A contact force in a linear-plus-quartic potential

(a) A particle on the line has H = −d²/dx² − 2δ(x) + V with V = x⁴/4 + |x| (ħ²/2m = 1). Enclose its lowest energy E₀.
(b) As in (a), with V = 2x⁴ + |x|.
(c) As in (a), with V = 4x⁴ + |x|.

Bounds are rounded outwards (lower ones down, upper ones up). Gaps and percentages come from the rounded numbers as printed.

(a) The ground state is even, so work on x > 0. The energy is ∫(ψ′² + Vψ²) − ψ(0)². Completing the square with any W gives ∫((ψ′ + Wψ)² + Uψ²), with U = V + W′ − W², plus a boundary term. The boundary term is (W(0) − 1)ψ(0)², so W(0) = 1 gives E₀ ≥ inf U.

For W = 1, U = x⁴/4 + x − 1, and
  U + 1 = x⁴/4 + x ≥ 0
so E₀ ≥ −1.

With W = 1 + ax, inf U is largest near a = 0.462. For W = 1 + 7x/15, U = x⁴/4 + x + 7/15 − (49x²/225 + 14x/15 + 1), and
  U + 1359/2500 = x⁴/4 − 49x²/225 + x/15 + 77/7500 = (x − 3/5)²(x²/4 + 227x/810 + 77/2700) + 8x³/405 ≥ 0
so E₀ ≥ −1359/2500 > −0.544.

Upper bound. In this form of the energy a trial state needs no condition at 0. Take ψ = (1 + x)φ with φ = e^(−2x), so that ψ′/φ = −2x − 1. Averaging over the normalized φ², ⟨xⁿ⁺¹⟩/⟨xⁿ⟩ = (n + 1)/4, so ⟨x⟩ = 1/4, ⟨x²⟩ = 1/8, ⟨x³⟩ = 3/32, ⟨x⁴⟩ = 3/32, ⟨x⁵⟩ = 15/128 and ⟨x⁶⟩ = 45/256. Then
  norm = ⟨x² + 2x + 1⟩ = 1/8 + 1/2 + 1 = 13/8
  kinetic = ⟨4x² + 4x + 1⟩ = 1/2 + 1 + 1 = 5/2
  potential = ⟨x⁶/4 + x⁵/2 + x⁴/4 + x³ + 2x² + x⟩ = 45/1024 + 15/256 + 3/128 + 3/32 + 1/4 + 1/4 = 737/1024
Also ψ(0)²/∫φ² = 4, so E₀ ≤ (5/2 + 737/1024 − 4)/(13/8) = −799/1664 < −0.480.

So −0.544 ≤ E₀ ≤ −0.480, a gap of 13% of the height above the sum of min V and the bare contact level (0.500). Numerically (uncertified) E₀ ≈ −0.5002. On the same scale the lower bounds −1.000 and −0.544 miss it by 100% and 8.8%, and the upper by 4.0%.

(b) The boundary term is (W(0) − 1)ψ(0)², so W(0) = 1 gives E₀ ≥ inf U.

For W = 1, U = 2x⁴ + x − 1, and
  U + 1 = 2x⁴ + x ≥ 0
so E₀ ≥ −1.

With W = 1 + ax, inf U is largest near a = 0.610. For W = 1 + x/2, U = 2x⁴ + x + 1/2 − (x²/4 + x + 1), and
  U + 49/96 = 2x⁴ − x²/4 + 1/96 = 2(x² − 1/16)² + 1/384 ≥ 0
so E₀ ≥ −49/96 > −0.511.

With W = 1 + ax + bx², inf U is largest near a = 0.645 and b = 0.468. For W = 1 + 13x/20 + x²/2, U = 2x⁴ + x + x + 13/20 − (x⁴/4 + 13x³/20 + 569x²/400 + 13x/10 + 1), and
  U + 11/30 = (x − 2/3)²(7x²/4 + 101x/60 + 3/80) + x²/150 + x/540 ≥ 0
so E₀ ≥ −11/30 > −0.367.

Upper bound. Take ψ = (1 + 5x/2)φ with φ = e^(−3x), so that ψ′/φ = −15x/2 − 1/2. Averaging over the normalized φ², ⟨xⁿ⁺¹⟩/⟨xⁿ⟩ = (n + 1)/6, so ⟨x⟩ = 1/6, ⟨x²⟩ = 1/18, ⟨x³⟩ = 1/36, ⟨x⁴⟩ = 1/54, ⟨x⁵⟩ = 5/324 and ⟨x⁶⟩ = 5/324. Then
  norm = ⟨25x²/4 + 5x + 1⟩ = 25/72 + 5/6 + 1 = 157/72
  kinetic = ⟨225x²/4 + 15x/2 + 1/4⟩ = 25/8 + 5/4 + 1/4 = 37/8
  potential = ⟨25x⁶/2 + 10x⁵ + 2x⁴ + 25x³/4 + 5x² + x⟩ = 125/648 + 25/162 + 1/27 + 25/144 + 5/18 + 1/6 = 433/432
Also ψ(0)²/∫φ² = 6, so E₀ ≤ (37/8 + 433/432 − 6)/(157/72) = −161/942 < −0.170.

So −0.367 ≤ E₀ ≤ −0.170, a gap of 27% of the height above the sum of min V and the bare contact level (0.732). Numerically (uncertified) E₀ ≈ −0.2676. On the same scale the lower bounds −1.000, −0.511 and −0.367 miss it by 100%, 33% and 14%, and the upper by 13%.

(c) The boundary term is (W(0) − 1)ψ(0)², so W(0) = 1 gives E₀ ≥ inf U.

For W = 1, U = 4x⁴ + x − 1, and
  U + 1 = 4x⁴ + x ≥ 0
so E₀ ≥ −1.

With W = 1 + ax, inf U is largest near a = 0.748. For W = 1 + 2x/3, U = 4x⁴ + x + 2/3 − (4x²/9 + 4x/3 + 1), and
  U + 11/24 = 4x⁴ − 4x²/9 − x/3 + 1/8 = x(x − 1/3)²(4x + 8/3) + (8/9)(x − 3/8)² + x/27 ≥ 0
so E₀ ≥ −11/24 > −0.459.

With W = 1 + ax + bx², inf U is largest near a = 0.778 and b = 0.759. For W = 1 + 23x/30 + 4x²/5, U = 4x⁴ + x + 8x/5 + 23/30 − (16x⁴/25 + 92x³/75 + 1969x²/900 + 23x/15 + 1), and
  U + 1/4 = (x − 5/8)²(84x²/25 + 1792x/625 + 16/375) + 199x³/1875 + 739x²/18000 ≥ 0
so E₀ ≥ −1/4 = −0.25.

Upper bound. Take ψ = (1 + 2x)φ with φ = e^(−3x), so that ψ′/φ = −6x − 1. Averaging over the normalized φ², ⟨xⁿ⁺¹⟩/⟨xⁿ⟩ = (n + 1)/6, so ⟨x⟩ = 1/6, ⟨x²⟩ = 1/18, ⟨x³⟩ = 1/36, ⟨x⁴⟩ = 1/54, ⟨x⁵⟩ = 5/324 and ⟨x⁶⟩ = 5/324. Then
  norm = ⟨4x² + 4x + 1⟩ = 2/9 + 2/3 + 1 = 17/9
  kinetic = ⟨36x² + 12x + 1⟩ = 2 + 2 + 1 = 5
  potential = ⟨16x⁶ + 16x⁵ + 4x⁴ + 4x³ + 4x² + x⟩ = 20/81 + 20/81 + 2/27 + 1/9 + 2/9 + 1/6 = 173/162
Also ψ(0)²/∫φ² = 6, so E₀ ≤ (5 + 173/162 − 6)/(17/9) = 11/306 < 0.036.

Take ψ = (1 + 3x + 6x²)φ with φ = e^(−4x), so that ψ′/φ = −24x² − 1. Averaging over the normalized φ², ⟨xⁿ⁺¹⟩/⟨xⁿ⟩ = (n + 1)/8, so ⟨x⟩ = 1/8, ⟨x²⟩ = 1/32, ⟨x³⟩ = 3/256, ⟨x⁴⟩ = 3/512, ⟨x⁵⟩ = 15/4096, ⟨x⁶⟩ = 45/16384, ⟨x⁷⟩ = 315/131072 and ⟨x⁸⟩ = 315/131072. Then
  norm = ⟨36x⁴ + 36x³ + 21x² + 6x + 1⟩ = 27/128 + 27/64 + 21/32 + 3/4 + 1 = 389/128
  kinetic = ⟨576x⁴ + 48x² + 1⟩ = 27/8 + 3/2 + 1 = 47/8
  potential = ⟨144x⁸ + 144x⁷ + 84x⁶ + 60x⁵ + 40x⁴ + 21x³ + 6x² + x⟩ = 2835/8192 + 2835/8192 + 945/4096 + 225/1024 + 15/64 + 63/256 + 3/16 + 1/8 = 991/512
Also ψ(0)²/∫φ² = 8, so E₀ ≤ (47/8 + 991/512 − 8)/(389/128) = −97/1556 < −0.062.

So −0.250 ≤ E₀ ≤ −0.062, a gap of 21% of the height above the sum of min V and the bare contact level (0.895). Numerically (uncertified) E₀ ≈ −0.1055. On the same scale the lower bounds −1.000, −0.459 and −0.250 miss it by 100%, 39% and 16%, and the upper bounds 0.036 and −0.062 by 16% and 4.9%.